Is there a gap in a qutrit chain with the moves 02 ↔ 20 and 11 ↔ 12?

Each site of an infinite chain has the states |0⟩, |1⟩, |2⟩, and H = Σhᵢ, where hᵢ acts on 2 consecutive sites as P₁ + P₂, with orthogonal projectors on
P₁: |02⟩ − |20⟩
P₂: |11⟩ − 2|12⟩
Bound Δ, the infimum of the positive spectrum over all finite defects and domain walls between zero-energy states.

All bounds are rounded outwards (lower ones down, upper ones up).

The moves conserve the count N(1) + N(2). Up to period 3, the repeating patterns on which no term acts are 0, 2, 01 and 001.

On 3 sites, h₁+h₂ splits the strings on which it acts into connected classes:
002 020 200 (and 1 more with this spectrum): [[1,−1,0], [−1,2,−1], [0,−1,1]]/2, eigenvalues 0, 1/2, 3/2
011 012 (and 2 more with this spectrum): [[1,−2], [−2,4]]/5, eigenvalues 0, 1
102 110 120: [[5,0,−5], [0,2,−4], [−5,−4,13]]/10, characteristic polynomial x(5x² − 10x + 3), eigenvalues 0, (5 − √10)/5, (5 + √10)/5
111 112 121 122: [[2,−2,−2,0], [−2,5,0,−2], [−2,0,4,0], [0,−2,0,4]]/5, characteristic polynomial x(x − 1)(5x² − 10x + 4), eigenvalues 0, (5 − √5)/5, 1, (5 + √5)/5

Lower bounds. Let εₘ be the least nonzero level of m consecutive terms with open ends. Terms more than 1 apart commute, so their products are ≥ 0, and ‖h‖ ≤ 1. Squaring the block and adding its translates, as Knabe did, then gives Δ ≥ (mεₘ − 1)/(m − 1), which no length below makes positive. A semidefinite program also looks for a γ for which H² − γH splits into positive m-term pieces and positive distant products, so Δ ≥ γ.
m | largest matrix | εₘ ≥ | in the class of | unknowns in the program | γ | seconds
2 | 4 | 0.3675 | 102 | 2 | fails (≈ −0.0042) | 0.02
3 | 8 | 0.1937 | 1002 | 18 | fails (≈ −0.00052) | 0.04
4 | 16 | 0.1168 | 10022 | 119 | none | 0.1
5 | 32 | 0.0755 | 100022 | – | not run | 0.08
6 | 64 | 0.0540 | 1000022 | – | not run | 0.2
7 | 128 | 0.0402 | 10000222 | – | not run | 0.4

Upper bounds. H maps a finite defect in such patterns only to other shapes and positions of it, and any positive level among these is at least Δ (z is the Bloch phase per step, tried at ±1). A search of hundreds of defects for low levels gave these examples:
- …000 1 1010…, …000 12 0101… and …000 102 1010… form a closed class, which stays in place. On it 10H = [[2,−4,0], [−4,13,−5], [0,−5,5]]. Here there is 1 zero mode, and the next level is (5 − √10)/5 ≤ 0.3676.
- …000 10021 000…, …000 10201 000…, …000 12001 000… and …000 11001 000… form a closed class, which stays in place. On it 10H = [[5,−5,0,0], [−5,10,−5,0], [0,−5,13,−4], [0,0,−4,2]]. Here there is 1 zero mode, and the next level is (10 − √65)/10 ≤ 0.1938.
- …000 2 000… only hops, in steps of 1. On it 2H = 2 − z − z⁻¹. Its rank is 0 at z = 1 but 1 at z = −1. So a band rises continuously from zero, as about 0.50 times the squared change in wave number.

Hence Δ = 0, and no block of any length could give a positive bound.